Making a bootstrap see the offset charge of a loop of three Josephson junctions

Superconducting islands 1 and 2 and the ground, 0, are joined by the junctions 1–0 (area 0.5), 1–2 and 2–0. A junction of the default area, 1, has capacitance C and Josephson energy 1, in units of e²/2C. A further capacitance C joins 1–2. H = 4(n − g)ᵀc⁻¹(n − g) + V, where c is the capacitance matrix in units of C, nⱼ = −i ∂/∂φⱼ counts Cooper pairs, with no cut-off, the offset charges are g = (0.3, 0.5), and
  V = −0.5 cos φ₁ − cos φ₂ − cos(φ₁ − φ₂).
Bound the ground energy E₀.

Bounds, including those on the charging energy, ε and the shift, are rounded outwards (lower ones down, upper ones up). Gaps and percentages come from the printed numbers.

Here c = [2.5, −2; −2, 3], so the charging energy at g = 0 is (24n₁² + 32n₁n₂ + 20n₂²)/7. With the offsets it is (600n₁² + 800n₁n₂ + 500n₂² − 760n₁ − 740n₂ + 299)/175. With uⱼ = exp(iφⱼ), n − g has the same commutators as n, so squares alone can't prove more than the ground energy at g = 0. But charges are integers, which makes each of these products P nonnegative:
  n₁(n₁ − 1), n₂(n₂ − 1), (n₁ + n₂)(n₁ + n₂ − 1), (n₁ − n₂)(n₁ − n₂ + 1)

Subtracting
  0.3n₁(n₁ − 1) + 0.4(n₁ + n₂)(n₁ + n₂ − 1)
leaves the charging energy (955n₁² + 1320n₁n₂ + 860n₂² − 1275n₁ − 1340n₂ + 598)/350, which is at least 0.1203 for all real n. Its offset can only raise the energy, so E₀ ≥ 0.1203 + min ε, where ε is the local energy of any exp F under (191n₁² + 264n₁n₂ + 172n₂²)/70 + V. Take
  F = 0.16 cos φ₁ + 0.29 cos φ₂ + 0.47 cos(φ₁ − φ₂)
  ∂₁F = −0.16 sin φ₁ − 0.47 sin(φ₁ − φ₂)
  ∂₂F = −0.29 sin φ₂ + 0.47 sin(φ₁ − φ₂)
  ε = (−412239 − 197840 cos φ₁ − 491136 cos φ₂ + 48896 cos 2φ₁ + 122496 cos(φ₁ + φ₂) − 591896 cos(φ₁ − φ₂) + 144652 cos 2φ₂ + 88736 cos(2φ₁ − φ₂) + 109040 cos(φ₁ − 2φ₂) + 218691 cos(2φ₁ − 2φ₂))/1400000
A sum of squares proves ε ≥ −0.91, so E₀ ≥ −0.7897. On the charge states (−1, 2), (0, 0), (0, 1), (1, −1), (1, 0),
  H = [579/175, 0, −0.5, 0, 0; 0, 299/175, −0.5, −0.5, −0.25; −0.5, −0.5, 59/175, 0, −0.5; 0, −0.5, 0, 579/175, −0.5; 0, −0.25, −0.5, −0.5, 139/175],
and the vector (0.14, 0.38, 1, 0.14, 0.64) gives E₀ ≤ −0.24.

Level L imposes ⟨O†O⟩ ≥ 0 on products of up to L of V's exponentials, or up to L − 1 and one charge, and ⟨O†PO⟩ ≥ 0 on products of up to L − 1. The duals are checked exactly. The gap is the distance to the best upper bound, relative to the shift E₀(g) − E₀(0) ≈ 0.137.

L | free moments | lower bound without P | with P | gap | seconds
1 | 20 | −0.82 | −0.78 | 2.7 | 0.03
2 | 98 | −0.5647 | −0.4339 | 0.19 | 0.5
3 | 248 | −0.5466 | −0.4094 | 0.0080 | 11

A trial state with all |nⱼ| ≤ 15 gives E₀ ≤ −0.4083. At g = 0, the last bound without P and a similar trial state put E₀(0) in [−0.5466, −0.5453], so the shift lies in [0.1359, 0.1383]. At level 2 the heaviest term with P is about 0.82 O†PO, with P = (n₁ + n₂)(n₁ + n₂ − 1) and O ≈ 1 − 0.1u₁ − 0.1u₂ − 0.1u₂⁻¹ + 0.1u₁⁻¹u₂, rounded to tenths and without any smaller terms.

kept at level 2 (selected cases) | lower bound | part of the full gain
no P | −0.5647 | 0%
only ⟨P⟩ ≥ 0 | −0.5448 | 15.2%
only single islands' P | −0.4851 | 60.9%
only P = n₁(n₁ − 1) | −0.5099 | 41.9%
only P = n₂(n₂ − 1) | −0.4950 | 53.3%
only P = (n₁ + n₂)(n₁ + n₂ − 1) | −0.5017 | 48.2%
everything | −0.4339 | 100%

The last optimum without P has ⟨n⟩ = g, and its least ⟨P⟩ is ⟨(n₁ + n₂)(n₁ + n₂ − 1)⟩ = −0.070, which no integer charge allows.

As the first offset varies:

g₁ | E₀, from level 2 and a trial state
0 | [−0.312, −0.291]
0.1 | [−0.337, −0.312]
0.2 | [−0.389, −0.360]
0.4 | [−0.461, −0.440]